Order of two Bloch levels at Γ in a body-centred cubic lattice with space group Ia3̄d

A particle in the infinite continuum has H = −∇² + V, with

V = −3 C₁ − C₂
C₁ = sin 2x cos y sin z + cyclic
C₂ = cos 4x cos 2y cos 2z + cyclic

Lengths are in units of a/2π and energies of (2πħ/a)²/2m, for a cube of side a. Reciprocal vectors G = (h, j, l) have integer entries with h + j + l even, and |G|² = h² + j² + l².

At Bloch vector k = (0, 0, 0), sector A is even under (x, y, z) → (x, y + π, −z), and odd under (x + π/2, −z + 3π/2, −y + π/2) and (−x, y, z + π). Sector B is odd under (y + π/2, x + π/2, z + π/2), (−x, y, z + π) and (−z + π/2, y + π/2, −x + 3π/2). Bound their lowest levels, E_A and E_B, and Δ = E_B − E_A. “+ cyclic” adds the two images, under x → y → z → x, of all the terms before it in its sum.

Bounds are rounded outwards (lower ones down, upper ones up). Percentages, and bounds on Δ for this V, come from the printed numbers.

Term by term V ≥ −(3×3 + 1×3) = −12, and subdividing the cell proves V ≥ v = −4.51.

Sector A has symmetrized waves of kinetic energy 2, 4, 6, …, of which 15 are needed.

function | kinetic energy t | mean square
f₁ = cos y sin z | 2 | 1/4
f₂ = sin 2x | 4 | 1/2
f₃ = cos x sin 2y cos z + sin x sin y sin 2z | 6 | 1/4
f₄ = sin 2x cos 2y − sin 2x cos 2z | 8 | 1/2
f₅ = sin 2x cos 2y cos 2z | 12 | 1/8
f₆ = cos 3x sin 2y cos z − sin 3x sin y sin 2z | 14 | 1/4
f₇ = cos 2x cos 3y sin z + cos 2x cos y sin 3z | 14 | 1/4
f₈ = sin x sin 3y sin 2z − cos x sin 2y cos 3z | 14 | 1/4
f₉ = cos 4x cos y sin z | 18 | 1/8
f₁₀ = cos 4x cos 3y sin z − cos 4x cos y sin 3z | 26 | 1/4
f₁₁ = cos 2x cos 5y sin z − cos 2x cos y sin 5z | 30 | 1/4
f₁₂ = cos 4x cos 3y sin 3z | 34 | 1/8
f₁₃ = sin 4x cos 4y cos 2z + sin 4x cos 2y cos 4z | 36 | 1/4
f₁₄ = cos 2x cos 5y sin 3z + cos 2x cos 3y sin 5z | 38 | 1/4
f₁₅ = sin 6x cos 2y cos 2z | 44 | 1/8

C₁f₁ = (1/4) f₂ + (1/4) f₃ + (1/4) f₄ − (1/4) f₅ + (1/4) f₈
C₂f₁ = −(1/4) f₇ − (1/4) f₉ − (1/4) f₁₀ − (1/4) f₁₁ + (1/4) f₁₂ + (1/4) f₁₄
Vf₁ = −0.75 f₂ − 0.75 f₃ − 0.75 f₄ + 0.75 f₅ + 0.25 f₇ − 0.75 f₈ + 0.25 f₉ + 0.25 f₁₀ + 0.25 f₁₁ − 0.25 f₁₂ − 0.25 f₁₄
C₁f₂ = (1/2) f₁ + (1/2) f₃ − (1/2) f₆ − (1/2) f₉
C₂f₂ = −(1/2) f₅ + (1/2) f₁₃ + (1/2) f₁₅
Vf₂ = −1.5 f₁ − 1.5 f₃ + 0.5 f₅ + 1.5 f₆ + 1.5 f₉ − 0.5 f₁₃ − 0.5 f₁₅

So f₁ has energy θ = 2, and squared couplings (after normalization) w₂ = 0.75²×2 = 1.125, w₃ = 0.75² = 0.5625, w₄ = 0.75²×2 = 1.125, w₅ = 0.75²/2 = 0.28125, w₇ = 0.25² = 0.0625, w₈ = 0.75² = 0.5625, w₉ = 0.25²/2 = 0.03125, w₁₀ = 0.25² = 0.0625, w₁₁ = 0.25² = 0.0625, w₁₂ = 0.25²/2 = 0.03125 and w₁₄ = 0.25² = 0.0625. Orthogonal to f₁ and f₂, H ≥ t + v ≥ 6 − 4.51 = 1.49. So E = 0.14 is a lower bound if the Schur complement of H − E on f₁ and f₂ is nonnegative. Each other function lowers that by at most the product of its couplings over t + v − E, which leaves 1/4 × [[a, b], [b, c]], with
a = 1.86 − 0.5625/1.35 − 1.125/3.35 − 0.28125/7.35 − 0.625/9.35 − 0.03125/13.35 − 0.0625/21.35 − 0.0625/25.35 − 0.03125/29.35 − 0.0625/33.35 ≥ 0.991
c = 7.72 − 2.25/1.35 − 0.125/7.35 − 2.25/9.35 − 1.125/13.35 − 0.25/31.35 − 0.125/39.35 ≥ 5.7
|b| = |−1.5 − 1.125/1.35 − 0.1875/7.35 − 0.1875/13.35| ≤ 2.373
As a > 0 and ac ≥ b², E_A ≥ 0.14. From above, f₁ + u f₂ has energy (2 − 3 u + 8 u²)/(1 + 2 u²), and u = 0.31 gives E_A ≤ 1.55.

Sector B starts at t = 2, 10, 12, …, of which 14 are needed.

function | t | mean square
g₁ = sin(x + y) + sin(x − y) + cyclic | 2 | 3
g₂ = sin 3x cos y − cos 3x sin z + cyclic | 10 | 3/2
g₃ = sin 2x sin 2y sin 2z | 12 | 1/8
g₄ = cos 3x cos 2y sin z + sin 3x cos y cos 2z + cyclic | 14 | 3/4
g₅ = cos 4x sin y cos z + cyclic | 18 | 3/8
g₆ = sin 5x cos y + cos 5x sin z + cyclic | 26 | 3/2
g₇ = cos 4x sin 3y cos z − cos 4x sin y cos 3z + cyclic | 26 | 3/4
g₈ = cos 5x cos 2y sin z − sin 5x cos y cos 2z + cyclic | 30 | 3/4
g₉ = cos 4x sin 3y cos 3z + cyclic | 34 | 3/8
g₁₀ = sin 5x cos 3y cos 2z + cos 5x cos 2y sin 3z + cyclic | 38 | 3/4
g₁₁ = cos 5x cos 4y sin z + sin 5x cos y cos 4z + cyclic | 42 | 3/4
g₁₂ = cos 5x cos 4y sin 3z − sin 5x cos 3y cos 4z + cyclic | 50 | 3/4
g₁₃ = cos 7x cos 2y sin z + sin 7x cos y cos 2z + cyclic | 54 | 3/4
g₁₄ = sin 7x cos 3y cos 2z − cos 7x cos 2y sin 3z + cyclic | 62 | 3/4

C₁g₁ = (1/2) g₁ + (1/2) g₂ + (3/2) g₃ − (1/2) g₄
C₂g₁ = −(1/2) g₄ − (1/2) g₅ + (1/2) g₇ − (1/2) g₈ + (1/2) g₉ + (1/2) g₁₀
Vg₁ = −1.5 g₁ − 1.5 g₂ − 4.5 g₃ + 2 g₄ + 0.5 g₅ − 0.5 g₇ + 0.5 g₈ − 0.5 g₉ − 0.5 g₁₀
C₁g₂ = (1/4) g₁ + (3/2) g₃ + (1/4) g₄ − (1/2) g₅ − (1/4) g₆ − (1/4) g₇ − (1/4) g₈
C₂g₂ = (1/2) g₅ − (1/4) g₇ + (1/4) g₈ + (1/4) g₁₀ + (1/4) g₁₁ − (1/4) g₁₂ + (1/4) g₁₃ + (1/4) g₁₄
Vg₂ = −0.75 g₁ − 4.5 g₃ − 0.75 g₄ + g₅ + 0.75 g₆ + g₇ + 0.5 g₈ − 0.25 g₁₀ − 0.25 g₁₁ + 0.25 g₁₂ − 0.25 g₁₃ − 0.25 g₁₄

Here θ = 2 − 1.5 = 0.5, and w₂ = 1.5²/2 = 1.125, w₃ = 4.5²/24 = 0.84375, w₄ = 2²/4 = 1, w₅ = 0.5²/8 = 0.03125, w₇ = 0.5²/4 = 0.0625, w₈ = 0.5²/4 = 0.0625, w₉ = 0.5²/8 = 0.03125 and w₁₀ = 0.5²/4 = 0.0625. Keeping g₁ and g₂, with E = 0.124 below 12 − 4.51:
a = 0.376 − 0.84375/7.366 − 1/9.366 − 0.03125/13.366 − 0.0625/21.366 − 0.0625/25.366 − 0.03125/29.366 − 0.0625/33.366 ≥ 0.144
c = 4.938 − 0.84375/7.366 − 0.140625/9.366 − 0.125/13.366 − 0.53125/21.366 − 0.0625/25.366 − 0.015625/33.366 − 0.015625/37.366 − 0.015625/45.366 − 0.015625/49.366 − 0.015625/57.366 ≥ 4.7699
|b| = |−0.75 − 0.84375/7.366 + 0.375/9.366 − 0.0625/13.366 + 0.125/21.366 − 0.0625/25.366 − 0.03125/33.366| ≤ 0.8268
As a > 0 and ac ≥ b², E_B ≥ 0.124. From above, g₁ + u g₂ has energy (0.5 − 1.5 u + 5 u²)/(1 + 0.5 u²), and u = 0.16 gives E_B ≤ 0.384.

So far −1.426 ≤ Δ ≤ 0.244, which leaves the order open. Now let P project on a sector's n functions of least kinetic energy, listed above or not. Ritz's upper bound ignores the rest. Schur's lower bound keeps the couplings to them, but lowers V to −4.51 among them. Aronszajn's lowers W = V + 4.51 ≥ 0 to WP(PWP)⁻¹PW, and also bounds the second level, which Temple's inequality needs.

sector | n | Ritz (upper) | Schur | Aronszajn | Temple | (upper − best lower)/splitting | time
A | 1 | 2.00 | −0.98 | −0.70 | no bound | 334% | 5 ms
A | 3 | 1.26 | 0.81 | 0.86 | −0.03 | 49% | 5 ms
A | 9 | 1.051 | 1.004 | 1.007 | 0.795 | 5.4% | 6 ms
A | 20 | 1.0205 | 1.0138 | 1.0139 | 0.9509 | 0.82% | 8 ms
A | 44 | 1.01473 | 1.01459 | 1.01459 | 1.01239 | 0.017% | 15 ms
A | 99 | 1.01460300 | 1.01460214 | 1.01460214 | 1.01457646 | 0.00011% | 40 ms
B | 1 | 0.50 | 0.06 | 0.11 | −0.10 | 48% | 5 ms
B | 3 | 0.29 | 0.17 | 0.18 | 0.15 | 14% | 4 ms
B | 8 | 0.2134 | 0.2047 | 0.2049 | 0.1856 | 1.1% | 6 ms
B | 19 | 0.205740 | 0.205668 | 0.205669 | 0.205292 | 0.0088% | 6 ms
B | 42 | 0.20567381 | 0.20567345 | 0.20567345 | 0.20566995 | 4.5×10⁻⁵% | 10 ms

Hence −0.80892955 ≤ Δ ≤ −0.80892833, and B is lower. Among all the levels at this k (uncertified), E_A is shared by bands 6 to 8 and E_B is band 2.

First-order perturbation theory gives Δ = −1.5. Second order gives 2 − 1.125/2 − 0.5625/4 − 1.125/6 − 0.28125/10 − 0.625/12 − 0.03125/16 − 0.0625/24 − 0.0625/28 − 0.03125/32 − 0.0625/36 ≈ 1.0197 for A, which is provably too high, by about 0.63% of |Δ|. For B it gives 0.5 − 1.125/8 − 0.84375/10 − 1/12 − 0.03125/16 − 0.0625/24 − 0.0625/28 − 0.03125/32 − 0.0625/36 ≈ 0.1822, which is provably too low, by about 2.9% of |Δ|.

By Hellmann–Feynman, ⟨C⟩ is a level's slope in that term's amplitude. Every term has mean 0 in f₁. The means in the converged states are uncertified, and the last column is proved.

term | mean in state A | in g₁ | in state B | Δ without the term
C₁ | 0.58 | 1/2 | 0.67 | [−0.000001, 0.000001]
C₂ | 0.05 | 0 | 0.05 | [−0.801, −0.800]